Temple's bound for Li₂He₂H¹⁰⁺ as a piece of the body-centred cubic lattice

Nuclei 1–5, of charges 3, 2, 1, 2, 3, are fixed at (0,0,2), (1,1,1), (2,2,0), (3,3,1) and (4,4,2), in units of 0.5/√3. An electron in ℝ³, at distances r₁, …, r₅ from them, has H = −½Δ − 3/r₁ − 2/r₂ − 1/r₃ − 2/r₄ − 3/r₅ in atomic units. We enclose its ground energy E from a trial function's mean ⟨H⟩ and variance σ².

Bounds are rounded outwards (lower ones down, upper ones up), and gaps come from the printed numbers. Each basis's ⟨H⟩ and Eckart's numerator are rounded up, and ρ and Eckart's denominator down.

The point group C₂v makes the sites within {1,5} and {2,4} equivalent. The distances, which the sums use unrounded, are
site | to 1 | to 2 | to 3 | to 4 | to 5 | others' charge/distance, summed | ⟨H⟩ in its 1s orbital
1 | 0 | 0.5 | 1 | 1.26 | 1.63 | 8.43 | −12.4
2 | 0.5 | 0 | 0.5 | 0.816 | 1.26 | 12.8 | −12.4
3 | 1 | 0.5 | 0 | 0.5 | 1 | 14.0 | −8.46

The ground state has no node, so the group leaves it unchanged, and all trial functions below are invariant too. If ρ is at most the next level of that symmetry, then ⟨(H−E)(H−ρ)⟩ ≥ 0, so E ≥ ⟨H⟩ − σ²/(ρ − ⟨H⟩) once ⟨H⟩ < ρ. Birman–Schwinger with N Sturmian shells on each of the 5 sites and a bounded tail certifies these floors under the first three such levels:
N | lowest | second | third | time
2 | −17.8 | −14.0 | −9.84 | 20 ms
4 | −15.1 | −10.9 | −8.18 | 10 ms
6 | −14.8 | −10.3 | −8.00 | 30 ms
8 | −14.7 | −10.1 | −7.96 | 70 ms
12 | −14.7 | −9.99 | −7.94 | 1.1 s
14 | −14.66 | −9.975 | −7.937 | 2.7 s
So take ρ = −9.98.

As a first trial function u, add up
−e^(−rᵢ²) + 6e^(−5rᵢ²) + 6e^(−30rᵢ²) for i = 1,5;
4e^(−rᵢ²) + 10e^(−5rᵢ²) + 4e^(−30rᵢ²) for i = 2,4;
−3e^(−r₃²) + 2e^(−5r₃²) + e^(−30r₃²).
With T = −½Δ and V = T − H, normalized u has ⟨T⟩ = 4.42, ⟨V⟩ = 18.97, ‖Tu‖² = 64.0, 2⟨Tu,Vu⟩ = 258.5 and ⟨V²⟩ = 422.0. So ⟨H⟩ is in [−14.55, −14.54] and σ² = ‖Hu‖² − ⟨H⟩² ≈ 64.0 − 258.5 + 422.0 − 211.5, from unrounded integrals, is at most 16.0, which gives E ≥ −14.55 − 16.0/4.56 ≥ −18.1.

Now give each site Gaussians with exponents 0.25×2.5ʲ, j = 0–31 for s, 1–10 for p, 1–6 for d and 2–4 for f, and keep their combinations of that symmetry; the interval integrals take 5.1 s. Temple uses the Ritz vector, and Lehmann's bound is Temple's maximized over the basis, which grows in j or in angular momentum, whichever gives the smaller σ². The split is the percentage of σ² within 0.04 of a site, from 0.04 to 0.4, and beyond 0.4 (uncertified).
basis | size | ⟨H⟩ | σ² ≤ | split | Temple | Lehmann | its gap/(−E)
s, j≤3 | 12 | −14.28 | 22.2 | 40/52/8 | −19.5 | −18.0 | 25%
s, j≤6 | 21 | −14.59 | 12.2 | 81/16/3 | −17.3 | −16.3 | 12%
s, j≤10 | 33 | −14.597 | 3.14 | 67/24/9 | −15.28 | −15.12 | 3.6%
s, j≤15 | 48 | −14.597 | 1.28 | 19/58/23 | −14.88 | −14.84 | 1.7%
sp, j≤15 | 98 | −14.6483 | 0.284 | 78/16/6 | −14.710 | −14.696 | 0.33%
sp, j≤20 | 113 | −14.6483 | 0.0874 | 30/52/18 | −14.668 | −14.665 | 0.11%
spd, j≤20 | 161 | −14.64951 | 0.0249 | 91/6/3 | −14.6549 | −14.6544 | 0.033%
spd, j≤25 | 176 | −14.649516 | 0.00478 | 50/33/17 | −14.65054 | −14.65043 | 0.0062%
spd, j≤31 | 194 | −14.649516 | 0.00266 | 10/59/31 | −14.65009 | −14.64999 | 0.0032%
spdf, j≤31 | 224 | −14.649540 | 0.00104 | 19/60/21 | −14.64977 | −14.64974 | 0.0014%
In the last row Temple's bound is 0.00104/4.67 ≈ 0.00022 under ⟨H⟩, and beats the Sturmian floor −14.66.

Raising the top exponent from 2.3×10⁷ to 2.2×10⁹ divides σ² by 5.2 and lifts Temple's bound by 0.0044, while the unrounded ⟨H⟩ moves by less than 10⁻⁹. A missing cusp costs variance in proportion to (charge × ψ)² at the site. The best ψ has |ψ| = 1.5 at {1,5}, |ψ| = 1.6 at {2,4} and |ψ| = 0.92 at {3}, which, counting every site, predicts shares of 66%, 33% and 1%; within 0.04 of the sites, the row spd, j≤20 has 64%, 35% and 1% (rounded to total 100%). In the row s, j≤6, Lehmann's vector cuts Temple's error, measured from −14.649540, 1.6-fold although only 81% of it is the wanted state; 17% is the last row's second Ritz state, at −9.95.

Leaving out some of the 224 functions moves the two unrounded bounds as follows:
left out | ⟨H⟩ rises by | Lehmann falls by
j>10 | 3.4×10⁻⁵ | 0.27
exponents up to 0.625 | 2.2×10⁻⁵ | 8.8×10⁻⁵
p | 0.00098 | 0.023
d | 0.00060 | 0.0075
f | 2.4×10⁻⁵ | 0.00025
those on {1,5} | 0.090 | 0.050
those on {2,4} | 0.064 | 0.35
those on {3} | 0.0024 | 0.011

With ρ = −14 from N = 2, Temple's last gap would be 0.0016 in place of 0.00022. Ignoring symmetry, ρ couldn't exceed the first excited level, about −13.15 (uncertified), which would widen the gap at least 3.1-fold. Lehmann's method with two levels under ρ = −7.94 gives E ≥ −14.64968. Its floor for the second level of this symmetry, with the second Ritz value, puts that level in [−9.95250, −9.95212], which is [4.69704, 4.69756] above E. By Eckart's inequality, at most (⟨H⟩ − E)/(ρ − E) ≤ 0.00014/4.66 ≤ 3.1×10⁻⁵ of the last Ritz vector's squared norm lies outside the true state. Altogether −14.64968 ≤ E ≤ −14.64954.